Inner projections for two electrons on a sphere around a magnetic monopole

Two electrons on a sphere that is pierced evenly by five flux quanta have H = ½(π₁² + π₂²) + V, with V = 8/r along the chord r, for unit radius. For a radius of 8 bohr the energy is E/64 hartree. The π are kinetic momenta, every Landau level is kept, and there is no Zeeman term. E is the second level with total angular momentum 0, whose states are spatially antisymmetric.

Bounds are rounded outwards (lower ones down, upper ones up). Gaps come from the printed numbers.

Write the state as f(r) times the free state in the lowest Landau level. On f, H = 5/2 + K + V, and means ⟨…⟩ have the weight r¹¹ on [0, 2]. Here Krᵏ = ¼k(k + 12) rᵏ − k(k + 10) rᵏ⁻², so Kr = −11/r + (13/4)r and Kr² = −24 + 7r². Its levels are 0, 7, 16, 27, … ⟨Krᵏ⟩ = 0 and ⟨r⟩ = 24/13 give ⟨r⁻¹⟩ = 6/11, ⟨r²⟩ = 24/7, ⟨r³⟩ = 32/5, ⟨r⁴⟩ = 12 and ⟨r⁵⟩ = 384/17.

Schwarz's inequality gives V ≥ |g⟩⟨g|/⟨g²/V⟩ for any g. Choosing g = (K − ε)f makes this weaker repulsion solvable: it lifts as many of K's levels above ε as the quadratic form G = ⟨fg⟩ + ⟨g²/V⟩ has negative directions. Try f = 1 − (7/24)r², with Kf = 7 − (49/24)r² and 1/V = r/8:
⟨f²⟩ = ⟨1 − (7/12)r² + (49/576)r⁴⟩ = 1 − 2 + 49/48 = 1/48
⟨rf²⟩ = ⟨r − (7/12)r³ + (49/576)r⁵⟩ = 24/13 − 56/15 + 98/51 = 38/1105.
So G = (19/4420)(ε − 7)² − (1/48)(ε − 7), negative from 7.000 to 11.846. Hence E − 5/2 ≥ 11.846.

At ε = 11.938, one of two levels must be lifted:
f = 1 + 17.77r − 9.823r²
g = −195.47/r + 223.814 − 154.38576r + 48.505974r²
⟨fg⟩ ≈ −27.0065
⟨g²/V⟩ ≈ 27.0033.
G ≈ −0.0032 < 0, so E − 5/2 ≥ 11.938. Bazley's projection on 2, 3, 4, 8 and 16 of K's eigenfunctions gives 11.897, 11.9394, 11.94145, 11.9417421 and 11.941743243.

Building f from the first n of 1, r, r², …, with Rayleigh–Ritz in the same, encloses E − 5/2. Gaps are relative to V's shift of this level, about 4.94.
n | lower | upper | gap | time
3 | 11.9389 | 11.9430 | 0.083% | 10 ms
4 | 11.94174299 | 11.94174331 | 6.5×10⁻⁶% | 10 ms
6 | 11.94174324512 | 11.94174324514 | 4.0×10⁻¹⁰% | 20 ms
So 14.44174324512 ≤ E ≤ 14.44174324514.